Weighted Anderson clusters for the spin-(1, 5/2) Heisenberg asymmetric sawtooth chain

Each cell n ∈ ℤ has spins aₙ and bₙ of lengths 1 and 5/2 (ħ = 1), and

H = Σₙ [aₙ·bₙ − 0.5 bₙ·aₙ₊₁ + 2 aₙ·aₙ₊₁].

Bound the ground-state energy per cell, e, by sharing each coupling among its copies in a finite cluster, equally and then optimally.

Gaps and percentage ranges come from the printed, rounded bounds, and the ranges are rounded outwards (lower ends down, upper ends up). A tiny safety margin can put a bound just below a level that is a round number.

If the translates of K add up to H, then e is at least K's lowest level. All bounds are verified and rounded outwards. On the consecutive sites a₁, b₁, a₂, equal shares give

K = a₁·b₁ − (1/2) b₁·a₂ + 2 a₁·a₂.

For total spin 5/2, with a₁ + b₁ of length 3/2, 5/2 or 7/2, the matrix is [[−23/4, −7√6/6, 0], [−7√6/6, −11/14, −25√3/21], [0, −25√3/21, 43/28]]. The sectors of K begin at 0.25 for total spin ½ (1 multiplet), −(9 + √385)/8 ≈ −3.578 for 3/2 (2), −7.1421 for 5/2 (3), (3 − √601)/8 ≈ −2.689 for 7/2 (2) and 3.25 for 9/2 (1). The lowest is a root of 32λ³ + 160λ² − 574λ − 603. So e ≥ −7.143.

On the consecutive sites a₁, b₁, a₂, b₂, a₃ (written a₁…a₃), equal shares give

K = (1/2) (a₁·b₁ + a₂·b₂) − (1/4) (b₁·a₂ + b₂·a₃) + a₁·a₂ + a₂·a₃.

The lowest sectors of K begin at −6.8634 for total spin 1 (19 multiplets), −6.679 for 2 (25), −6.377 for 3 (26) and −5.905 for 4 (23). So e ≥ −6.864.

The lowest multiplet has ⟨a₁·b₁⟩ = −3.27 and ⟨a₂·b₂⟩ = −2.88; ⟨b₁·a₂⟩ = 2.474 and ⟨b₂·a₃⟩ = 2.471; ⟨a₁·a₂⟩ = −1.20 and ⟨a₂·a₃⟩ = −1.35. To first order, moving part of a positive coupling to a copy with a higher mean, or of a negative coupling to a copy with a lower mean, raises the level. Optimizing and rounding gives

K = a₂·b₂ − 0.25 b₁·a₂ − 0.25 b₂·a₃ + a₁·a₂ + a₂·a₃.

The lowest sectors of K begin at −6.75000 for total spin 1, −6.655 for 2, −6.510 for 3 and −6.308 for 4. So e ≥ −6.75001. This cluster's −6.75 in the table below was confirmed in exact arithmetic.

Matrix-product states of bond dimension χ give e ≤ −6.372 (χ = 2), −6.463 (χ = 4), −6.488 (χ = 8), −6.495 (χ = 16) and −6.497 (χ = 32 to 48). For 6 of the 8 clusters tried, picked by their results, the table has the lower bound with equal shares, that level's total spin, and the bound with optimized shares. A gap is the distance to −6.497 as a fraction of |e| ≈ 6.497.

cluster | spins | states | equal shares | total spin | gap | optimized | gap | time
a₁b₁a₂ | 3 | 54 | −7.143 | 5/2 | 9.9% | −7.143 | 9.9% | 0.01 s
a₁…b₂ | 4 | 324 | −7.143 | 0 | 9.9% | −7.143 | 9.9% | 0.01 s
a₁…a₃ | 5 | 972 | −6.864 | 1 | 5.6% | −6.75 | 3.9% | 0.05 s
b₁…b₃ | 5 | 1944 | −6.967 | 5/2 | 7.2% | −6.908 | 6.3% | 0.06 s
b₁…a₄ | 6 | 5832 | −6.760 | 7/2 | 4.0% | −6.636 | 2.1% | 0.1 s
a₁…a₄ | 7 | 17496 | −6.714 | 5/2 | 3.3% | −6.600 | 1.6% | 0.6 s

So −6.600 ≤ e ≤ −6.497. The lower bound comes from the row a₁…a₄, by a separate certificate that is not printed. The cluster b₁…b₃, which cuts a₁·b₁, a₁·a₂ on the left and b₃·a₄, a₃·a₄ on the right, leaves an optimized gap of 0.411, which is 1.6 times the 0.253 of a₁…a₃, which cuts b₀·a₁, a₀·a₁ on the left and a₃·b₃, a₃·a₄ on the right. On a₁…a₃ optimizing gains 0.114. With the rest kept equal, reweighting aₙ·bₙ alone recovers over 99.9% of the unrounded gain; bₙ·aₙ₊₁ alone, 0.1%; aₙ·aₙ₊₁ alone, 14% (separate gains need not add up).

On a₁…a₄, the rounded shares below, listed from left to right, prove e ≥ −6.605. This cluster's −6.600 in the table above uses the shares before rounding. At the optimum, some state of the lowest level gives all copies of a term one mean. The means are uncertified.

term | copies' means at equal shares | new shares | common mean at the optimum | trial state
aₙ·bₙ | −3.22, −2.99, −2.88 | 0.02, 0.47, 0.51 | −3.009 | −2.994
bₙ·aₙ₊₁ | 2.41, 2.40, 2.47 | −0.5, −0.15, 0.15 | 2.413 | 2.388
aₙ·aₙ₊₁ | −1.22, −1.12, −1.36 | 0.45, 1.03, 0.52 | −1.192 | −1.155

The classical energy is −5.75, so fluctuations deepen it by 12.9 to 14.8%. Linear spin-wave theory gives −6.4733, above [−6.600, −6.497].

With coupling J on aₙ·aₙ₊₁, the cluster a₁…a₃ has these rounded best shares. The upper bounds use χ ≤ 16.

J | equal-share bound | shares of aₙ·bₙ | bₙ·aₙ₊₁ | aₙ·aₙ₊₁ | e ≥ | e ≤
0.5 | −5.087 | 0.2, 0.8 | −0.4, −0.1 | 0.25, 0.25 | −5.043 | −4.893
1 | −5.641 | 0.1, 0.9 | −0.5, 0 | 0.5, 0.5 | −5.576 | −5.391
3 | −8.177 | 0, 1 | −0.75, 0.25 | 1.5, 1.5 | −8.013 | −7.683
4 | −9.543 | −0.25, 1.25 | −1, 0.5 | 2, 2 | −9.304 | −8.919